Binary alloy on the fcc lattice, with V₁, V₂, V₃ and Y

The infinite fcc lattice consists of the integer points (x, y, z) with x + y + z even, with metric R² = x² + y² + z². Each site has an occupation n = 0 or 1, and H = Σ V nᵢnⱼ + Σ Y nᵢnⱼnₖnₗ, counting each pair once, with couplings labelled by symmetry class. A solute atom has n = 1, and a host atom n = 0. Y acts on every image of the regular tetrahedron (0,0,0), (1,1,0), (1,0,1), (0,1,1) (2 per site).

class | R² | example | pairs per site
1 | 2 | (0,0,0) to (1,1,0) | 6
2 | 4 | (0,0,0) to (2,0,0) | 3
3 | 6 | (0,0,0) to (2,1,1) | 12

Bound the least energy per site E₀ at each concentration θ from 0 to 1, for (V₁, V₂, V₃, Y) = (4, −2, −2, 1), (10, 2, −2, −3), (6, 2, −3, 1), (10, 5, −3, 5) and (3, −1, 3, 2).

With spatial averages θ = ⟨n⟩, P = ⟨nᵢnⱼ⟩ and U = ⟨nᵢnⱼnₖnₗ⟩, the energy per site is E = 6V₁P₁ + 3V₂P₂ + 12V₃P₃ + 2YU. An inequality that holds in every state of a small cluster can be averaged over all the cluster's symmetry images. That makes it a linear constraint on these moments in any configuration, periodic or not. Below, a, b, c, … are the values on a cluster's sites, in order, and brackets give the classes of their pairs. Coexisting domains of two structures attain the chord between their points (θ, E). Kanamori's method proves a chord to be E₀ by writing E minus the chord as a sum of nonnegative terms.

For (4, −2, −2, 1), E = 24P₁ − 6P₂ − 24P₃ + 2U. A search of periodic cells suggests these structures, with moments (θ, P₁, P₂, P₃, U):
I: the pure host; (0, 0, 0, 0, 0); E = 0
II: solute atoms only where 2x + z ≡ 0, 1 mod 4 (4-site cell, chalcopyrite-like order); (1/2, 1/6, 1/3, 1/3, 0); E = −6
III: host atoms only where 2x + z ≡ 0 mod 4 (4-site cell, D0₂₂ order); (3/4, 1/2, 2/3, 7/12, 0); E = −6
IV: the pure solute; (1, 1, 1, 1, 1); E = −4

On the right triangle a (0,0,0), b (2,0,0), c (0,1,1) [ac in class 1; ab in 2; bc in 3], the integer N = a−b+c has ⟨N⟩ = θ and ⟨N²⟩ = 3θ + 2P₁ − 2P₂ − 2P₃, so N(N−1) ≥ 0 gives L₁ = θ + P₁ − P₂ − P₃ ≥ 0.
On the tetrahedron a (0,−1,−1), b (2,0,0), c (1,1,0), d (1,0,1) [bc, bd, cd in 1; ab, ac, ad in 3], N = b+c+d−a has ⟨N⟩ = 2θ and ⟨N²⟩ = 4θ + 6P₁ − 6P₃, so N(N−1) ≥ 0 gives L₂ = θ + 3P₁ − 3P₃ ≥ 0.
Chord I–II is exact, as E + 12θ = 6L₁ + 6L₂ + 2U ≥ 0.
On the sites of L₂, N = b+c+d−a has ⟨N⟩ = 2θ and ⟨N²⟩ = 4θ + 6P₁ − 6P₃, so (N−1)(N−2) ≥ 0 gives L₃ = 1 − θ + 3P₁ − 3P₃ ≥ 0.
Chord II–III is exact, as E + 6 = 6L₁ + 6L₃ + 2U ≥ 0.
On (0,0,0), (1,1,0) [in class 1], L₄ = ⟨(1−a)(1−b)⟩ = 1 − 2θ + P₁ ≥ 0.
On the regular tetrahedron a (0,0,0), b (1,1,0), c (1,0,1), d (0,1,1), add these lines, whose means follow the arrows:
  a + b + c + d → 4θ
  −(ab + ac + ad + bc + bd + cd) → −6P₁
  2abcd → 2U
Over 2⁴ states the least sum is 0, so L₅ = 2θ − 3P₁ + U ≥ 0.
Chord III–IV is exact, as E − (8θ − 12) = 6L₁ + 6L₃ + 6L₄ + 2L₅ ≥ 0.

The formation energies E + 4θ are −4 (II) and −3 (III). A linear program at fixed θ also bounds E₀, starting from the range that the one-site moment leaves each term alone (Fréchet's inequalities). The table gives its bound at the θ of II and III as larger clusters are admitted, and the worst gap there, relative to the 37/8 by which II beats a random arrangement with the same θ, which has E = −11/8.

θ | 1/2 | 3/4 | gap
each term alone (Fréchet) | −15 | −21/2 | 195%
plus L on ≤ 3 sites | −12 | −9 | 130%
plus L on ≤ 4 sites | −6 | −6 | 0

For (10, 2, −2, −3), E = 60P₁ + 6P₂ − 24P₃ − 6U. The candidates are:
I: θ = 0, E = 0
V: solute atoms only where 3x + 5y − z ≡ 0 mod 12 (6-site cell, space group C2/m); (1/6, 0, 0, 1/18, 0); E = −4/3
VI: solute atoms only where 2x + z ≡ 0 mod 4 (4-site cell, D0₂₂ order); (1/4, 0, 1/6, 1/12, 0); E = −1
VII: solute atoms only where x − z ≡ 0 mod 3 (3-site cell, space group Immm); (1/3, 1/18, 1/9, 1/6, 0); E = 0
II: θ = 1/2, E = 4
VIII: host atoms only where x − z ≡ 0 mod 3 (3-site cell, space group Immm); (2/3, 7/18, 4/9, 1/2, 0); E = 14
IX: host atoms only where 3x + 5y − z ≡ 0 mod 12 (6-site cell, space group C2/m); (5/6, 2/3, 2/3, 13/18, 1/3); E = 74/3
IV: θ = 1, E = 36

On the sites of L₅, add:
  ab + ac + ad + bc + bd + cd → 6P₁
  −6abcd → −6U
Over 2⁴ states the least sum is 0, so L₆ = P₁ − U ≥ 0.
Chord I–V is exact, as E + 8θ = 8L₂ + 6L₆ + 30P₁ + 6P₂ ≥ 0.
On the regular octahedron a (1,0,−1), b (1,−1,0), c (0,0,0), d (2,0,0), e (1,1,0), f (1,0,1) [ab, ac, ad, ae, bc, bd, bf, ce, cf, de, df, ef in 1; af, be, cd in 2], N = a+b+c+d+e+f has ⟨N⟩ = 6θ and ⟨N²⟩ = 6θ + 24P₁ + 6P₂, so (N−1)(N−2) ≥ 0 gives L₇ = 1 − 6θ + 12P₁ + 3P₂ ≥ 0.
Chord V–VI is exact, as E − (4θ − 2) = 8L₂ + 6L₆ + 2L₇ + 6P₁ ≥ 0.
On the sites of L₅, add:
  −(a + b + c + d) → −4θ
  ab + ac + ad + bc + bd + cd → 6P₁
  −3abcd → −3U
Over 2⁴ states the least sum is −1, so L₈ = 1 − 4θ + 6P₁ − 3U ≥ 0.
Chord VI–VII is exact, as E − (12θ − 4) = 8L₂ + 2L₇ + 2L₈ ≥ 0.
On the sites of L₇, N = a+b+c+d+e+f has ⟨N⟩ = 6θ and ⟨N²⟩ = 6θ + 24P₁ + 6P₂, so (N−2)(N−3) ≥ 0 gives L₉ = 1 − 4θ + 4P₁ + P₂ ≥ 0.
Chord VII–II is exact, as E − (24θ − 8) = 8L₂ + 2L₈ + 6L₉ ≥ 0.
On the regular tetrahedron a (0,0,0), b (1,1,0), c (1,0,1), d (0,1,1) [all pairs in class 1; abcd in U], L₁₀ = ⟨a(1−b)(1−c)(1−d) + (1−a)(1−c)(1−d) + (1−a)(1−b)(1−d) + (1−a)(1−b)(1−c)⟩ = 3 − 8θ + 6P₁ − U ≥ 0.
On the sites of L₇, N = a+b+c+d+e+f has ⟨N⟩ = 6θ and ⟨N²⟩ = 6θ + 24P₁ + 6P₂, so (N−3)(N−4) ≥ 0 gives L₁₁ = 2 − 6θ + 4P₁ + P₂ ≥ 0.
On a (1,0,−1), b (0,1,−1), c (1,−1,0), d (2,0,0), e (−1,1,0), f (0,2,0), g (1,0,1), k (0,1,1), add:
  a + b + g + k − (c + d + e + f) → 0
  ac + ad + be + bf + cd + cg + dg + ef + ek + fk − (ab + gk) → 8P₁
  ag + bk → 2P₂
  −(ae + af + bc + bd + ck + dk + eg + fg) − 2(ak + bg) → −12P₃
Over 2⁸ states the least sum is −2, so L₁₂ = 1 + 4P₁ + P₂ − 6P₃ ≥ 0.
Chord II–VIII is exact, as E − (60θ − 26) = 6L₁₀ + 2L₁₁ + 4L₁₂ ≥ 0.
On the sites of L₇, N = a+b+c+d+e+f has ⟨N⟩ = 6θ and ⟨N²⟩ = 6θ + 24P₁ + 6P₂, so (N−4)(N−5) ≥ 0 gives L₁₃ = 10 − 24θ + 12P₁ + 3P₂ ≥ 0.
Chord VIII–IX is exact, as E − (64θ − 86/3) = 6L₁₀ + 4L₁₂ + (2/3)L₁₃ ≥ 0.
On (0,0,0), (2,0,0) [in class 2], L₁₄ = ⟨(1−a)(1−b)⟩ = 1 − 2θ + P₂ ≥ 0.
Chord IX–IV is exact, as E − (68θ − 32) = 8L₄ + 6L₁₀ + 4L₁₂ + 2L₁₄ ≥ 0.
The formation energies E − 36θ are −22/3 (V), −10 (VI), −12 (VII), −14 (II), −10 (VIII) and −16/3 (IX).

For (6, 2, −3, 1), E = 36P₁ + 6P₂ − 36P₃ + 2U. The candidates are:
I: θ = 0, E = 0
V: θ = 1/6, E = −2
VII: θ = 1/3, E = −10/3
II: θ = 1/2, E = −4
VIII: θ = 2/3, E = −4/3
IX: θ = 5/6, E = 8/3
IV: θ = 1, E = 8

Chord I–V is exact, as E + 12θ = 12L₂ + 6P₂ + 2U ≥ 0.
On the sites of L₁₂, add:
  a + b + g + k → 4θ
  ac + ad + be + bf + cd + cg + dg + ef + ek + fk − (ab + gk) → 8P₁
  ag + bk → 2P₂
  −(ae + af + bc + bd + ck + dk + eg + fg) − 2(ak + bg) → −12P₃
Over 2⁸ states the least sum is 0, so L₁₅ = 2θ + 4P₁ + P₂ − 6P₃ ≥ 0.
Chord V–VII is exact, as E − (−8θ − 2/3) = 4L₂ + (2/3)L₇ + 4L₁₅ + 2U ≥ 0.
Chord VII–II is exact, as E − (−4θ − 2) = 2L₈ + 6L₁₅ + 8U ≥ 0.
Chord II–VIII is exact, as E − (16θ − 12) = 4L₃ + 2L₁₁ + 4L₁₂ + 2U ≥ 0.
On a (0,0,0), b (1,1,0), c (2,2,0), d (1,0,1), e (0,1,1), f (2,1,1), g (1,2,1), k (2,0,2), l (1,1,2), m (0,2,2), add:
  4(a + c + k + m) − 6(b + d + e + f + g + l) → −20θ
  2(bd + be + bf + bg + de + df + dl + eg + el + fg + fl + gl) − (ab + ad + ae + bc + cf + cg + dk + em + fk + gm + kl + lm) → 12P₁
  2(bl + dg + ef) → 6P₂
  −(af + ag + al + bk + bm + cd + ce + cl + dm + ek + fm + gk) → −12P₃
  abde + bcfg + dfkl + eglm → 4U
Over 2¹⁰ states the least sum is −12, so L₁₆ = 6 − 10θ + 6P₁ + 3P₂ − 6P₃ + 2U ≥ 0.
Chord VIII–IX is exact, as E − (24θ − 52/3) = (16/3)L₃ + (2/3)L₁₀ + 2L₁₂ + (4/3)L₁₆ ≥ 0.
Chord IX–IV is exact, as E − (32θ − 24) = 18L₄ + 2L₅ + 6L₁₂ ≥ 0.
The formation energies E − 8θ are −10/3 (V), −6 (VII), −8 (II), −20/3 (VIII) and −4 (IX).

For (10, 5, −3, 5), E = 60P₁ + 15P₂ − 36P₃ + 10U. The candidates are:
I: θ = 0, E = 0
V: θ = 1/6, E = −2
VII: θ = 1/3, E = −1
II: θ = 1/2, E = 3
VIII: θ = 2/3, E = 12
III: θ = 3/4, E = 19
IX: θ = 5/6, E = 82/3
IV: θ = 1, E = 49

Chord I–V is exact, as E + 12θ = 6L₁₅ + 36P₁ + 9P₂ + 10U ≥ 0.
Chord V–VII is exact, as E − (6θ − 3) = 3L₇ + 6L₁₅ + 10U ≥ 0.
Chord VII–II is exact, as E − (24θ − 9) = 9L₉ + 6L₁₅ + 10U ≥ 0.
Chord II–VIII is exact, as E − (54θ − 24) = 9L₁₁ + 6L₁₂ + 10U ≥ 0.
Chord VIII–III is exact, as E − (84θ − 44) = 2L₃ + 4L₁₀ + 5L₁₆ + 4U ≥ 0.
Chord III–IX is exact, as E − (100θ − 56) = 2L₃ + 24L₄ + 5L₁₆ ≥ 0.
Chord IX–IV is exact, as E − (130θ − 81) = 66L₄ + 10L₅ + 6L₁₂ + 9L₁₄ ≥ 0.
The formation energies E − 49θ are −61/6 (V), −52/3 (VII), −43/2 (II), −62/3 (VIII), −71/4 (III) and −27/2 (IX).

For (3, −1, 3, 2), E = 18P₁ − 3P₂ + 36P₃ + 4U. The candidates are:
I: θ = 0, E = 0
X: solute atoms only at (0,0,0), with periods (2,0,0), (0,2,0), (0,0,2) (4-site cell, L1₂ order); (1/4, 0, 1/4, 0, 0); E = −3/4
XI: solute atoms only where z ≡ 0 mod 3 (3-site cell, space group I4/mmm); (1/3, 1/9, 2/9, 0, 0); E = 4/3
XII: solute atoms only where y ≡ 0 mod 2 (2-site cell, L1₀ order); (1/2, 1/6, 1/2, 1/6, 0); E = 15/2
XIII: host atoms only at (0,0,0), with periods (2,0,0), (0,2,0), (0,0,2) (4-site cell, L1₂ order); (3/4, 1/2, 3/4, 1/2, 0); E = 99/4
IV: θ = 1, E = 55

Chord I–X is exact, as E + 3θ = 3L₁ + 15P₁ + 39P₃ + 4U ≥ 0.
On the sites of L₁, (b+c−a)(b+c−a−1) ≥ 0 gives L₁₇ = θ − P₁ − P₂ + P₃ ≥ 0.
On the sites of L₂, N = a+b+c+d has ⟨N⟩ = 4θ and ⟨N²⟩ = 4θ + 6P₁ + 6P₃, so (N−1)(N−2) ≥ 0 gives L₁₈ = 1 − 4θ + 3P₁ + 3P₃ ≥ 0.
Chord X–XI is exact, as E − (25θ − 7) = 3L₁₇ + 7L₁₈ + 12P₃ + 4U ≥ 0.
On (1,2,−1), (0,0,0), (2,1,1) [all pairs in class 3], (a+b+c−1)(a+b+c−2) ≥ 0 gives L₁₉ = 1 − 3θ + 3P₃ ≥ 0.
Chord XI–XII is exact, as E − (37θ − 11) = 3L₁₇ + 7L₁₈ + 4L₁₉ + 4U ≥ 0.
On the sites of L₂, N = a+b+c+d has ⟨N⟩ = 4θ and ⟨N²⟩ = 4θ + 6P₁ + 6P₃, so (N−2)(N−3) ≥ 0 gives L₂₀ = 3 − 8θ + 3P₁ + 3P₃ ≥ 0.
On a (0,0,0), b (1,1,0), c (1,0,1), d (0,1,1), e (2,2,2), add:
  a − 3(b + c + d) − 6e → −14θ
  bc + bd + cd − (ab + ac + ad) → 0, in class 1
  3(be + ce + de) → 9P₃
  2abcd → 2U
Over 2⁵ states the least sum is −6, so L₂₁ = 6 − 14θ + 9P₃ + 2U ≥ 0.
On a cluster of 9 sites, optimized weights (not listed), checked on all 2⁹ states, give L₂₂ = 12 − 25θ + 2P₁ − 7P₂ + 22P₃ + 2U ≥ 0.
Chord XII–XIII is not proved: E − (69θ − 956/35) = (44/35)L₁₉ + (40/7)L₂₀ + (22/35)L₂₁ + (3/7)L₂₂ + (66/35)U ≥ 0 falls 11/35 short, at moments (3/5, 1/3, 53/105, 4/15, 0) for which no structure was found.
On (0,0,0), (2,1,1) [in class 3], L₂₃ = ⟨(1−a)(1−b)⟩ = 1 − 2θ + P₃ ≥ 0.
Chord XIII–IV is exact, as E − (121θ − 66) = 3L₁ + 27L₄ + 4L₅ + 39L₂₃ ≥ 0.
The formation energies E − 55θ are −29/2 (X), −17 (XI), −20 (XII) and −33/2 (XIII). At θ = 1/2 the linear program's bound, with Fréchet's inequalities always kept, drops from 15/2 to 293/42 without L₁₉. No other single L matters there.

The searches whose results were kept took 2 s.